How a Zeeman field on C3 polarizes the rest of 3-cyanopyrrole

3-Cyanopyrrole, C₅H₄N₂, is the planar ring NH–CH–C(CN)–CH–CH, numbered 1 to 5 in that order, with C6–N7 on C3. The ring atoms lie on a circle in the yz plane, with z pointing from its centre to N1 and numbers increasing from +z towards +y, and outside bonds are radial. It has N1–C2 = 1.36, C2–C3 = 1.39, C3–C4 = 1.43, C4–C5 = 1.38, C5–N1 = 1.37, C3–C6 = 1.42, C6–N7 = 1.16, N–H = 1.01 and C–H = 1.09 Å. Ĥ is the Coulomb Hamiltonian of 8 π electrons (40 more are frozen) in 7 orbitals: π₁² π₂² π₃² π₄² of Hartree–Fock (RHF) in cc-pVDZ, and the 3 virtual π combinations closest to the STO-3G space. Its rounded integrals define a finite-basis problem, not the continuum one. Energies are in Eh, with totals counted from E(RHF) = −300.572 Eh. The Fock levels are π₁ −0.604 (44% on N1), π₂ −0.489 (41% on C6), π₃ −0.367 (34% on C4), π₄ −0.323 (33% each on C2 and C5), π₅ 0.223 (39% on C2), π₆ 0.286 (42% on C5) and π₇ 0.444 (35% on C6). Percentages are uncertified weights of orbitals on atoms and, below, of vectors in excitations i → a of the RHF determinant (only the largest are listed).

ψ is the lowest of 490 ¹A′ states (in Cs), with energy E₀. Let O_b be the π spin S_z on atom b, in Löwdin-orthogonalized projections of the valence STO-3G functions. Adding −εO_a to Ĥ, where a is C3, changes ⟨O_b⟩ by εR_b to first order. Bound R_b, first when b is N7. Bounds are rounded outwards. Widths are taken from the printed bounds; other table entries, intermediate steps and diagnostics use unrounded values.

As an exception, the self-response's ratio to the uncoupled one comes from the printed numbers. Its range is rounded outwards.

R_b = 2⟨f|K⁻¹|g⟩, where K = Ĥ − E₀, and f and g are O_aψ and O_bψ, both triplets. An untimed diagonalization, then verified, supplies ψ and the gap in K ⪰ Δ for each symmetry in which f has a part:
symmetry | states | lowest state | Δ | f consists of | ‖f‖ | ‖g‖ | ⟨f, g⟩
³A′ | 588 | 62% π₄ → π₅ | 0.212 | 21% π₃ → π₇ and 15% π₄ → π₇ | 0.3852 | 0.4037 | 0.0043

For any x and y, with residuals r = f − Kx and s = g − Ky, J = ⟨f, y⟩ + ⟨x, s⟩ is off by ⟨r|K⁻¹|s⟩. As ‖2K⁻¹ − 1/Δ‖ ≤ 1/Δ, R_b lies in 2J + (⟨r, s⟩ ± ‖r‖‖s‖)/Δ (Barnsley–Robinson). With x = y = 0 this is (0.004341 ± 0.3852×0.4037)/0.212 ≈ [−0.72, 0.76]. Taking x = f/ω, with f's mean excitation energy ω = 0.367, and y likewise, gives 0.0684 + (0.01015 ± 0.1724×0.1040)/0.212 ≈ [0.03, 0.21]. Later rows make J stationary in larger spaces: the span of O_cψ over all atoms c, or excitations of the determinant. Widths are relative to the uncertified R_b = 0.126.
x and y | dimension | ms | 2J | centre shift | ± | R_b | relative width | R_a
x = y = 0 | 0 | 2 | 0 | 0.02 | 0.734 | [−0.72, 0.76] | 1170% | [0.00, 1.40]
x ∝ f, y ∝ g | 1 | 3 | 0.068 | 0.048 | 0.085 | [0.03, 0.21] | 143% | [0.80, 1.09]
span of all O_cψ | 6 | 3 | 0.1198 | 0.01 | 0.0403 | [0.089, 0.171] | 65% | [0.91, 1.05]
singles | 12 | 5 | 0.082 | 0.084 | 0.519 | [−0.36, 0.69] | 833% | [0.72, 1.73]
up to doubles | 96 | 5 | 0.084 | 0.088 | 0.491 | [−0.32, 0.67] | 786% | [0.76, 1.69]
up to triples | 312 | 6 | 0.1247 | 0.0068 | 0.0322 | [0.099, 0.164] | 52% | [0.945, 1.020]
up to quadruples | 510 | 11 | 0.1249 | 0.006 | 0.0221 | [0.108, 0.154] | 37% | [0.948, 0.997]
up to quintuples | 582 | 14 | 0.1262229 | 0.0000029 | 0.0000072 | [0.126218, 0.126234] | 0.013% | [0.953847, 0.953891]

The 6 vectors made from the correlated ψ give an interval 12 times narrower than the 96 excitations of the determinant.

For all atoms, beside the uncertified sum over uncoupled RHF orbitals:
b | bonds from C3 | ⟨f, g⟩ | uncoupled | x ∝ f, y ∝ g | span of all O_cψ | up to quintuples | first of all the trial spaces to fix the sign
C3 | 0 | 0.1484 | 0.321 | [0.80, 1.09] | [0.91, 1.05] | [0.953847, 0.953891] | x ∝ f, y ∝ g
C2 | 1 | −0.0915 | −0.189 | [−0.87, −0.58] | [−0.85, −0.68] | [−0.744221, −0.744132] | x ∝ f, y ∝ g
C4 | 1 | −0.0464 | −0.080 | [−0.43, −0.19] | [−0.39, −0.24] | [−0.302086, −0.302039] | x ∝ f, y ∝ g
C6 | 1 | −0.0153 | −0.015 | [−0.23, 0.03] | [−0.135, −0.053] | [−0.091482, −0.091469] | span of all O_cψ
N1 | 2 | −0.0081 | −0.036 | [−0.16, −0.02] | [−0.134, −0.053] | [−0.091940, −0.091880] | x ∝ f, y ∝ g
C5 | 2 | 0.0086 | −0.005 | [0.01, 0.26] | [0.08, 0.24] | [0.149492, 0.149566] | x ∝ f, y ∝ g
N7 | 2 | 0.0043 | 0.004 | [0.03, 0.21] | [0.089, 0.171] | [0.126218, 0.126234] | x ∝ f, y ∝ g

Alternation of the sign with the number of bonds provably fails at N1. The uncoupled estimate has the wrong sign at C5. By the best bounds on R_a, the self-response is 2.97 to 2.98 times the uncoupled one.